SiH₃ torsion in 2-silylpyrrole: the A–E splitting

The SiH₃ group of 2-silylpyrrole (SMILES [SiH3]c1ccc[nH]1) turns about its Si–C bond. In cm⁻¹, on 2π-periodic functions,

H = −3.15 d²/dφ² + V, V = 33(1 − cos 3φ)/2 + 6(1 − cos 6φ)/2.

V was fitted to MP2/def2-TZVP energies along a relaxed scan, and F = 3.15 comes from the reduced moment of inertia; the rounded numbers define H.

H mixes the waves exp(imφ) only within a class of m modulo 3. Let E_A and E_E be the lowest levels for m ≡ 0 and m ≡ 1, and bound δ = E_E − E_A. All claims are about this model, not about experiment.

Bounds, including derived ones, are rounded outwards (lower ones down, upper ones up). Widths and ratios come from the printed numbers.

With c = cos 3φ, V = 22.5 − 16.5c − 6c² ≥ 0. The positive function exp(bc) has local energy Hψ/ψ = V + 28.35(bc − b²(1 − c²)). At b = 0.515 that is 14.98087 − 1.89975c + 1.519129c², least at c = 0.625, so by Barta's inequality both levels are at least 14.386.

In plane waves the diagonal is 3.15m² + 19.5, and m is coupled to m ± 3 by −8.25 and to m ± 6 by −1.5. For E_E keep the 3 waves m = −2, 1, 4, whose diagonal entries are 32.1, 22.65, 69.9. The lowest eigenvector of this block is about (0.478, 0.866, 0.148), and gives E_E ≤ 16.690.

Since V ≥ 0 and E_E ≤ 16.7, on the omitted waves H − E_E is at least the diagonal matrix 3.15m² − 16.7, which is 62.05 at m = −5, 137.65 at m = 7, 184.9 at m = −8 and 298.3 at m = 10, and larger beyond. Eliminating them (a Schur complement) therefore takes at most Σₘ H_am H_mb/(3.15m² − 16.7) from the block, as a matrix in a and b. The corners lose 8.25²/62.05 + 1.5²/184.9 = 1.1091 at m = −2 and 8.25²/137.65 + 1.5²/298.3 = 0.50200 at m = 4; the off-diagonal entries beside them lose 0.199 and 0.0899, and the diagonal loses 0.0526 at m = 1. With 16.182 subtracted from its diagonal, the lowered block has the positive pivots 14.81, 1.594, 0.029. So E_E ≥ 16.182.

Keeping more waves of least |m| in each class gives:

waves | E_A | E_E | δ | width/final δ | time
1 | [4, 20] | ≤ 22.7 | no bound | – | 2 ms
3 | [14.891, 15.139] | [16.182, 16.690] | [1.04, 1.80] | 0.56 | 6 ms
5 | [14.9314, 14.9348] | [16.2960, 16.3054] | [1.361, 1.374] | 0.0095 | 20 ms
7 | [14.931714, 14.931734] | [16.296861, 16.296927] | [1.365127, 1.365213] | 6.3×10⁻⁵ | 20 ms

With 1 wave the omitted floor, 12.6 at |m| = 2, is not above the rounded upper bound 22.7, so E_E has no Schur bound. Barta's bound misses E_A by 0.55, or 0.40 times δ, and the Schur bound overtakes it with 3 waves. The two levels' brackets separate with 3 waves. For 2-silylpyrrole the splitting is 40.925 to 40.929 GHz, 0.433 of the free rotor's value 3.15 cm⁻¹.

Changing one thing at a time:

change | waves | E_A | δ | lower end/1.365127
SiD₃ (F = 1.73) | 9 | [12.383, 12.384] | [0.2712, 0.2713] | 0.199
SiT₃ (F = 1.25) | 11 | [10.929, 10.930] | [0.08634, 0.08635] | 0.0632
cos 6φ term dropped | 7 | [12.248, 12.249] | [1.44078, 1.44080] | 1.06
coefficient 33 lowered to 28 | 7 | [13.590, 13.591] | [1.628, 1.629] | 1.19
coefficient 33 raised to 38 | 9 | [16.161, 16.162] | [1.142, 1.143] | 0.837

Without the term in cos 6φ H is Mathieu's operator with q = 33/28.35 ≈ 1.16402. The deep-well formula 170.1·√(2/π)·q^(3/4)·exp(−4√q) gives 2.032, which is 1.41 times the certified 1.44078.

Gaps and ratios use the printed bounds unless stated. Intermediate decimals and uncertified values are each rounded from full precision. The final splitting is the row with 7 waves.